The best order of 6 unequal line charges in a linear harmonic trap

6 classical particles move on the x axis: 2 of kind A (charge q = 3, trap energy 2x²), 1 of kind B (charge q = 4, trap energy 0.5x²) and 3 of kind C (charge q = 4, trap energy x²). A pair at distance r adds −qq′ ln r. Find the order in the ground state, and enclose its energy E₀.

Bounds, including the cost of other orders, are rounded outwards (lower ones down, upper ones up), and the closest rival's energy down and its slack up. Percentages come from the printed bounds.

Clusters first. Write each trap energy as kx²/2. The k total 15, so Lagrange's identity bounds the trap energy below by Σ_pairs kk′r²/30, and each pair can be minimized alone.
pair | number | energy | best r | minimum
AA | 1 | (8/15)r² − 9 ln r | 2.905 | −5.0971
AB | 2 | (2/15)r² − 12 ln r | 6.708 | −16.8400
AC | 6 | (4/15)r² − 12 ln r | 4.743 | −12.6811
BC | 3 | (1/15)r² − 16 ln r | 10.954 | −30.2999
CC | 3 | (2/15)r² − 16 ln r | 7.746 | −24.7548
So E₀ ≥ −280.03. The sum of a triple's three such pair energies has the minimum (certified as below) AAB −37.773 (×1), AAC −28.635 (×3), BAC −59.802 (×6), CAC −49.714 (×6), BCC −82.111 (×3), CCC −68.719 (×1). Each pair lies in 4 triples, and dividing the total by 4 gives E₀ ≥ −273.96. The 15 clusters of 4, divided by 6, give −262.92. The 6 clusters of 5, divided by 4, give −253.94.

In a fixed order each pair energy is convex in x′ − x, so it lies above its tangent at trial positions, a constant force qq′/r. The particles then decouple. With G the net force on one from the others, minimizing kx²/2 − Gx gives E ≥ E_trial − Σ (kx − G)²/(2k) for that whole order. Take BCAACC at −8.7, −3.8, −1.1, 0.6, 3.1, 6. For each later particle, a row gives the distance, the pair energy and the force on that particle.
B₁ | 4.9, −25.428, 3.265 | 7.6, −24.338, 1.579 | 9.3, −26.76, 1.29 | 11.8, −39.49, 1.356 | 14.7, −43.006, 1.088
C₂ | 2.7, −11.919, 4.444 | 4.4, −17.779, 2.727 | 6.9, −30.904, 2.319 | 9.8, −36.518, 1.633
A₃ | 1.7, −4.776, 5.294 | 4.2, −17.221, 2.857 | 7.1, −23.521, 1.69
A₄ | 2.5, −10.995, 4.8 | 5.4, −20.237, 2.222
C₅ | 2.9, −17.035, 5.517
particle | G | kx | slack
B₁ | −8.578 | −8.7 | 0.0074
C₂ | −7.858 | −7.6 | 0.017
A₃ | −3.818 | −4.4 | 0.042
A₄ | 2.289 | 2.4 | 0.0015
C₅ | 5.815 | 6.2 | 0.037
C₆ | 12.15 | 12 | 0.0056
The rows' pair energies sum to −159.022 − 97.12 − 45.518 − 31.232 − 17.035, and the trap adds 101.035. The minimum for BCAACC is therefore in [−249.01, −248.89].

trial for BCAACC | lower | upper | gap/(Σ_pairs qq′)
equal spacing 2.9 from −7.85, matched to the equilibrium | −267 | −237 | 15%
equilibrium rounded to 0.1 | −249.01 | −248.89 | 0.060%
equilibrium rounded to 0.01 | −248.92448 | −248.92391 | 0.00028%
equilibrium rounded to 0.001 | −248.9241086 | −248.9241053 | 1.6×10⁻⁶%
Here Σ_pairs qq′ = 201. Measured from the final upper bound, the cluster bounds leave 15%, 12%, 7.0% and 2.5%.

The closest rival, BCCAAC, taken at −9, −4.3, −1.6, 0.4, 2.1, 5.5, has the unbalanced forces −0.028, 0.017, −0.209, 0.583, −0.436, −0.128, so it can't go below its energy less its slack, −242.051 − 0.082 = −242.133. Certifying all 30 orders (up to reflection) at their equilibria, in interval arithmetic, took 0.04 s. The table has the lowest 14 and the highest two.
rank | order | spacings | E, at least
1 | BCAACC | 4.82, 2.78, 1.65, 2.46, 2.96 | −248.9241066
2 | BCCAAC | 4.71, 2.69, 2.05, 1.63, 3.40 | −242.08
3 | BCACAC | 4.80, 2.78, 1.85, 1.67, 3.35 | −239.79
4 | BACACC | 5.49, 1.61, 1.93, 2.47, 2.93 | −236.09
5 | BAACCC | 5.56, 1.64, 1.90, 2.48, 2.86 | −235.59
6 | CBAACC | 2.53, 3.03, 1.65, 2.47, 2.96 | −229.18
7 | BACCAC | 5.49, 1.56, 2.19, 1.62, 3.34 | −226.10
8 | CAACBC | 3.41, 1.62, 2.04, 2.98, 2.41 | −221.55
9 | ACACCB | 1.43, 2.10, 2.09, 2.67, 4.70 | −220.96
10 | CACABC | 3.36, 1.65, 1.86, 3.05, 2.49 | −219.65
11 | ACCACB | 1.37, 2.18, 1.83, 2.79, 4.80 | −217.93
12 | AACCCB | 1.58, 1.61, 2.30, 2.63, 4.68 | −214.36
13 | CAABCC | 3.41, 1.61, 2.04, 2.33, 2.80 | −214.13
14 | CABACC | 3.32, 1.54, 1.91, 2.48, 2.91 | −212.92
29 | ABCCCA | 1.11, 2.31, 2.22, 2.11, 1.31 | −160.36
30 | ACBCCA | 1.26, 1.99, 2.23, 2.10, 1.30 | −155.34
The first equilibrium's energy is at most −248.9241065. So −248.9241066 ≤ E₀ ≤ −248.9241065, and the ground state is BCAACC. Any inequivalent order costs at least 6.8 more, about 3.4% of Σ_pairs qq′.